Moment hierarchy for the spin-1/2 XXZ model on the maple-leaf lattice, J = (1, 1, 1), Δ = 2

Spins 1/2 with Pauli matrices X, Y, Z sit on the infinite maple-leaf lattice (3⁴.6). Its 2D cell has six sites (A1 to A6), and A4(0,−1) is A4 shifted by (0,−1) cells. Each cell's 15 bonds form three symmetry classes:
class 1, J₁ = 1: A1–A2, A1–A5, A2–A5, A3–A4, A3–A6, A4–A6 (making triangles)
class 2, J₂ = 1: A1–A4(0,−1), A2–A6, A3–A5(−1,0) (making dimers)
class 3, J₃ = 1: A1–A3(1,0), A1–A6(0,−1), A2–A3, A2–A4(0,−1), A4–A5(−1,0), A5–A6 (making hexagons)
H = Σ J (XᵢXⱼ + YᵢYⱼ + Δ ZᵢZⱼ) counts each bond once, with Δ = 2. Bound the ground-state energy per site, e.

Bounds and proved ranges are rounded outwards (lower ends down, upper ends up). Gaps and percentages come from the printed numbers.

Let t₁, t₂, t₃ be the means of ⟨XX + YY⟩ over each class and z₁, z₂, z₃ those of ⟨ZZ⟩ over each class. Then e = t₁ + 0.5 t₂ + t₃ + 2z₁ + z₂ + 2z₃. Averaged over spin rotations about z, a bond has ⟨XX⟩ = ⟨YY⟩ = t/2. One bond splits into blocks with ZZ = −1 and 1, with levels −4, 0, 2. Term by term, e ≥ −(5/2) × 4 = −10.0000.

Any state bounds e from above. These repeat a unit along the given cell vectors, perhaps with commuting or disjoint gates on top, so that interval arithmetic can evaluate them on the infinite lattice.
optimized unit | repeated by | e ≤
twelve unentangled spins | (1,2) (1,0) | −2.3333
twelve spins with 30 commuting gates exp(−iθSᶻSᶻ), one a bond, in local axes | (1,2) (1,0) | −2.8107
one 16-site and one 8-site cluster | (2,4) (1,0) | −2.7140
one 16-site and one 8-site cluster joined by five 4-site gates | (2,4) (1,0) | −2.8515

The matrix ⟨P†Q⟩ over any list of operators is positive semidefinite in every state. A ground state averaged over symmetries keeps its energy, so entries can be equated under translations and 6 point operations, and many vanish or coincide by spin symmetries and time reversal. Optimizing over the remaining entries, or moments, is a semidefinite program, whose dual certificate is verified in interval arithmetic. The list is centred on A1, with 1 included, and reach is the sum of an operator's sites' distances from the centre, in bonds. For example, with A1, A2, A4(0,−1), A3(1,0) as sites 0 to 3, the matrix's real part includes
P \ Q | X₀ | X₁ | X₂ | iZ₀Y₂ | iZ₀Y₃
X₀ | 1 | (1/2)t₁ | (1/2)t₂ | (1/2)t₂ | (1/2)t₃
X₁ | (1/2)t₁ | 1 | (1/2)t₃ | 0 | 0
X₂ | (1/2)t₂ | (1/2)t₃ | 1 | −z₂ | 0
iZ₀Y₂ | (1/2)t₂ | 0 | −z₂ | 1 | ⟨Y₂Y₃⟩
iZ₀Y₃ | (1/2)t₃ | 0 | 0 | ⟨Y₂Y₃⟩ | 1

rung | operators added (how many) | moments | e ≥ | relative gap to −2.8515 | seconds
1 | X, Y, Z to reach 1 (18); H's own bond strings to reach 1 (15) | 16 | −3.6787 | 29% | <0.1
2 | X, Y, Z to reach 2 (45); H's own bond strings to reach 3 (63) | 384 | −3.6116 | 27% | 0.1
3 | other Pauli strings on bonds to reach 2 (54) | 444 | −3.3969 | 19% | 0.2
4 | products of spins two steps apart to reach 2 (135) | 1275 | −3.2994 | 16% | 0.9
5 | three-spin products to reach 2 (270) | 1275 | −3.2323 | 13% | 1
6 | X, Y, Z to reach 3 (90); H's own bond strings to reach 4 (81); other Pauli strings on bonds to reach 6 (360); products of spins two steps apart to reach 3 (243) | 6920 | −3.1274 | 9.7% | 73
Three-spin products live on connected triples.

Starting from rung 5's −3.2323, each group of operators is either dropped or extended by one shell, and the extensions' gains were used to choose rung 6:
operators | e ≥ if dropped | next reach (how many) | moments | e ≥ if extended
X, Y, Z | −3.2323 | 3 (90) | 2322 | −3.2035
H's own bond strings | −3.2489 | 4 (81) | 1630 | −3.2237
other Pauli strings on bonds | −3.2323 | 3 (126) | 1868 | −3.1757
products of spins two steps apart | −3.2643 | 3 (243) | 2357 | −3.2098
three-spin products | −3.2994 | not run | – | –
Dropping three-spin products costs most, 0.0671 or 18% of that rung's gap. Of the extensions that were run, that of other Pauli strings on bonds gains most, 0.0566 or 15% of that rung's gap. Adding other Pauli strings on bonds gained 0.2147 at first, but none of that is lost by dropping them now.

Rung 6 raises the −10.0000 found by hand to −3.1274, with a separate certificate that isn't printed. So −3.1274 ≤ e ≤ −2.8515, which is 0.5182 to 0.7941 below the unentangled state's −2.3333. Diagonalizing 12 sites with periods (1,2) (1,0) gives an uncertified −2.9020. Minimizing and maximizing a mean under rung 5 and e ≤ −2.8515 bounds it too.
symmetry-averaged mean | rung 6, uncertified | best trial state | proved range
t₁ | −0.416 | −0.296 | −0.667 to 0.236
t₂ | −0.094 | −0.047 | −0.917 to 0.631
t₃ | −0.821 | −0.585 | not run
z₁ | −0.304 | −0.282 | not run
z₂ | 0.045 | 0.174 | not run
z₃ | −0.641 | −0.778 | −0.951 to −0.183
XX on A1–A6 (2 steps) | 0.125 | not run | −0.223 to 0.419
XX on A1–A2(1,0) (2 steps) | 0.118 | not run | −0.259 to 0.472
XX on A1–A4(1,−1) (3 steps) | −0.101 | not run | −0.748 to 0.706
XX on A1–A4 (3 steps) | −0.106 | not run | not run
XX on A1–A3(1,1) (4 steps) | 0.098 | not run | not run

At other values of Δ, rung 5 and a state with commuting gates, its repeating unit and angles chosen afresh for each row, give these bounds, beside some of the rung's uncertified means:
Δ | e ≥ | e ≤ | relative gap | z₁ | z₂ | z₃ | XX on A1–A6
0.5 | −1.9958 | −1.6876 | 18% | −0.22 | −0.05 | −0.44 | 0.24
1 | −2.3642 | −1.9157 | 23% | −0.25 | −0.05 | −0.51 | 0.20
1.5 | −2.7807 | −2.3188 | 20% | −0.28 | −0.01 | −0.59 | 0.16
2.5 | −3.7084 | −3.3298 | 11% | −0.31 | 0.08 | −0.70 | 0.13
3 | −4.2031 | −3.8636 | 8.8% | −0.32 | 0.12 | −0.75 | 0.11
4 | −5.2338 | −4.9592 | 5.5% | −0.32 | 0.18 | −0.82 | 0.09